A one-dimensional cluster A₂B with contact forces

The real line holds two bosons A of mass 5 and one particle B of mass 4. H = Σpᵢ²/2mᵢ + Σgᵢⱼδ(xᵢ − xⱼ) over three pairs (ħ = 1), where g(AA) = −1 and g(AB) = −2. Is A₂B stable, and where is the bottom E of its spectrum?

Decimal bounds, including those on the margin of stability, are rounded outwards (lower ones down, upper ones up). Percentages come from the printed bounds.

A pair of reduced mass μ has the cusp exp(−κ|x|), with κ = −μg: κ(AA) = 1 × 5/2 = 5/2 and κ(AB) = 2 × 20/9 = 40/9. So A₂ is bound at −½ × 5/2 × 1 = −5/4 and AB is bound at −½ × 40/9 × 2 = −40/9.

Hall–Post: the internal kinetic energy is the sum of the pairs' relative ones with weights (mᵢ + mⱼ)/14, and each weight divides that pair's energy. That gives E ≥ −(5/4)/(5/7) − 2 × (40/9)/(9/14) = −5047/324 ≥ −15.5772.

Barta: E is at least the least Hψ/ψ of any positive ψ. The product ψ of the three cusps cancels every δ, and decays in each gap at the rate a = Σκ of the pairs spanning it. With vᵢ = −∂ᵢ ln ψ/mᵢ, the two orderings up to reflection have
ordering | a | v | Hψ/ψ = −Σ½mv² | probability
AAB | 125/18, 80/9 | −25/18, −7/18, 20/9 | −3125/648 − 245/648 − 800/81 = −4885/324 | 25/41
ABA | 125/18, 125/18 | −25/18, 0, 25/18 | −3125/648 − 3125/648 = −3125/324 | 16/41
The least value, in AAB, proves E ≥ −4885/324 ≥ −15.0772. The probabilities go as 1/Πa, halved for ABA with no separate mirror image, and averaging gives E ≤ −2125/164 ≤ −12.9573.

The v need not be a gradient. Squaring ∂ᵢ + mᵢvᵢ proves E ≥ −max Σ½mv² whenever the separation speeds of two neighbours, before and after their exchange, add up to at least −2g: 2 for AA and 4 for AB. The optimum rounds to this, with v reversed and negated in mirror images.
ordering | v | Σ½mv²
AAB | −1.32, −0.32, 2.06 | 13.0992
ABA | −1.62, 0, 1.62 | 13.122
In AAB, for instance, AA has 2 × 1 = 2 and AB has 2.38 + 1.62 = 4 with ABA. Hence E ≥ −13.122.

For an upper bound, let the rate in a gap depend freely on the two groups that it separates: a = 7.3 for A–AB and 8.5 for B–A₂.
ordering | probability | v | Σ½mv² | contacts Σga
AAB | 0.6320 | −1.46, −0.24, 2.125 | 14.50 | −7.3 − 17 = −24.3
ABA | 0.3680 | −1.46, 0, 1.46 | 10.66 | −14.6 − 14.6 = −29.2
The unrounded entries give E ≤ −13.0140, and sums of 3, 8 and 24 such functions, with identical particles told apart and then symmetrized, give −13.0371, −13.0452 and −13.0461 (0.41 s).

Against E ≤ −13.0461, relative gaps are 19% for Hall–Post, 16% for Barta and 0.47% for the unrounded v, whose bound is −13.1069 (4 ms). Uncertified, the optimum's multipliers (and the trial state) give probability 0.663 (0.642) to AAB and 0.337 (0.358) to ABA, while ⟨δ⟩ is 4.39 (4.51) for AA and 5.46 (5.39) for AB.

Thresholds are −40/9 for A + AB and −5/4 for B + A₂. So A₂B is stable, by at least 8.6016 and at most 8.6625, against A + AB.